Thermal correlation of the spin-½ XXZ model on the comb at T = 10

The infinite comb has sites A and B in each cell (x). The bonds are A–A(1), A–B and their translates, where a bare letter means cell 0. Each site has Pauli matrices X, Y, Z, and H is the sum of XᵢXⱼ + YᵢYⱼ − 2 ZᵢZⱼ over bonds. Bound ⟨Z₁Z₂⟩, where spin 1 is on A and spin 2 is on A(1), in any equilibrium state at temperature T = 10 that has all of H's symmetries.

Bounds are rounded outwards (lower ones down, upper ones up), unless marked "about". Gaps come from the printed numbers.

In equilibrium no local operator a can lower the free energy, which gives the energy–entropy balance ⟨a†[H,a]⟩/T ≥ ⟨a†a⟩ ln(⟨a†a⟩/⟨aa†⟩). The right side is convex, and so at least its tangent (1 + t)⟨a†a⟩ − c⟨aa†⟩ whenever c ≥ eᵗ.

Number the nearby sites 3 = A(−1), 4 = B, 5 = A(2), 6 = B(1). Then [H, X₁] = −2iZ₁Y₂ − 2iZ₁Y₃ − 4iY₁Z₂ − 4iY₁Z₃ − 2iZ₁Y₄ − 4iY₁Z₄ and [H, Z₁] = −2iY₁X₂ − 2iY₁X₃ + 2iX₁Y₂ + 2iX₁Y₃ − 2iY₁X₄ + 2iX₁Y₄, and so on. Symmetry, with complex conjugation, reduces the averages needed below to m₁ = ⟨Z₁Z₂⟩, m₂ = ⟨X₁X₂⟩, m₃ = ⟨X₁X₄⟩, m₄ = ⟨Z₁Z₄⟩, m₅ = ⟨Z₂Z₃⟩, m₆ = ⟨Z₂Z₄⟩, m₇ = ⟨X₂X₃⟩ and m₈ = ⟨X₂X₄⟩. Each inequality is scaled to whole numbers.

For a lower bound:
a = X₁X₂ − Y₁Y₂ has ⟨a†a⟩ = 2 + 2m₁, ⟨aa†⟩ = 2 + 2m₁ and ⟨a†[H,a]⟩ = 16m₁ − 8m₂ − 8m₃ + 16m₄ + 16m₅ + 16m₆, and with t = 0, c = 1 gives 2m₁ − m₂ − m₃ + 2m₄ + 2m₅ + 2m₆ ≥ 0.
a = X₂ + iY₁Z₂ + iZ₁Y₂ has ⟨a†a⟩ = 3 − 2m₁ + 4m₂, ⟨aa†⟩ = 3 + 2m₁ and ⟨a†[H,a]⟩ = −12 + 28m₁ − 40m₂ − 14m₃ + 12m₄ − 8m₅ − 8m₆ − 12m₇ − 12m₈, and with t = 0, c = 1 gives −6 + 34m₁ − 40m₂ − 7m₃ + 6m₄ − 4m₅ − 4m₆ − 6m₇ − 6m₈ ≥ 0.
a = X₂ − X₁ − iY₁Z₂ + iZ₁Y₂ has ⟨a†a⟩ = 4 − 4m₁ − 8m₂, ⟨aa†⟩ = 4 + 4m₁ and ⟨a†[H,a]⟩ = −8 + 24m₁ − 16m₃ + 16m₄ − 16m₅ − 16m₆ + 16m₇ + 16m₈, and with t = 1/2, c = 5/3 gives −1 + 113m₁ + 90m₂ − 12m₃ + 12m₄ − 12m₅ − 12m₆ + 12m₇ + 12m₈ ≥ 0.
The positive operator (1 + X₁X₄)(1 + Y₁Y₄) gives 1 + 2m₃ − m₄ ≥ 0.
Added with weights 10, 2, 1, 18, these make 5 + 201m₁ + 26m₄ ≥ 0. As no m exceeds 1 in size, m₁ ≥ −31/201, about −0.154.

For an upper bound:
a = X₁X₂ + Y₁Y₂ has ⟨a†a⟩ = 2 − 2m₁, ⟨aa†⟩ = 2 − 2m₁ and ⟨a†[H,a]⟩ = 16m₁ − 8m₂ − 8m₃ + 16m₄ − 16m₅ − 16m₆, and with t = 0, c = 1 gives 2m₁ − m₂ − m₃ + 2m₄ − 2m₅ − 2m₆ ≥ 0.
a = X₂ − X₁ + iY₁Z₂ − iZ₁Y₂ has ⟨a†a⟩ = 4 + 4m₁, ⟨aa†⟩ = 4 − 4m₁ − 8m₂ and ⟨a†[H,a]⟩ = 8 + 24m₁ − 16m₂ − 16m₃ + 16m₄ + 16m₅ + 16m₆, and with t = 1, c = 11/4 gives 19 − 83m₁ − 118m₂ − 8m₃ + 8m₄ + 8m₅ + 8m₆ ≥ 0.
a = X₂ + X₁ − iY₁Z₂ − iZ₁Y₂ has ⟨a†a⟩ = 4 + 4m₁, ⟨aa†⟩ = 4 − 4m₁ + 8m₂ and ⟨a†[H,a]⟩ = 24 + 40m₁ − 16m₂ − 16m₃ + 16m₄ + 16m₅ + 16m₆, and with t = 3/2, c = 9/2 gives 13 − 30m₁ + 43m₂ − 2m₃ + 2m₄ + 2m₅ + 2m₆ ≥ 0.
The positive operator (1 + X₁X₄)(1 + Y₁Y₄) gives 1 + 2m₃ − m₄ ≥ 0.
Added with weights 54, 8, 23, 81, these make 532 − 1246m₁ − 9m₂ − 2m₃ + 137m₄ + 2m₅ + 2m₆ ≥ 0. As no m exceeds 1 in size, m₁ ≤ 342/623, about 0.549.

Imposing this for every a on k connected sites, at 12 equally spaced t up to ±1.1, with stationarity and positive density matrices on k + 1 sites, is a semidefinite program. Gaps are relative to a 14-site cluster's uncertified 0.18.
k | shapes of k sites | unknown averages | m₁ ≥ | m₁ ≤ | gap | time
1 | 2 | 4 | −1.000 | 1.000 | 1111% | 0.2 s
2 | 2 | 8 | 0.030 | 0.377 | 193% | 0.2 s
3 | 2 | 51 | 0.110 | 0.278 | 93% | 1 s

At k = 3, the range is [−1.000, 1.000] without the balance inequalities, [0.104, 0.567] with only the negative t, [0.096, 0.278] with only the positive t, and [0.102, 0.287] with four t up to ±0.9. Leaving out stationarity gives [0.108, 0.280]. At other temperatures, with the t spaced to suit, it is [0.043, 0.056] at T = 40, [0.076, 0.120] at T = 20, [0.095, 0.605] at T = 5 and [0.009, 0.907] at T = 5/2.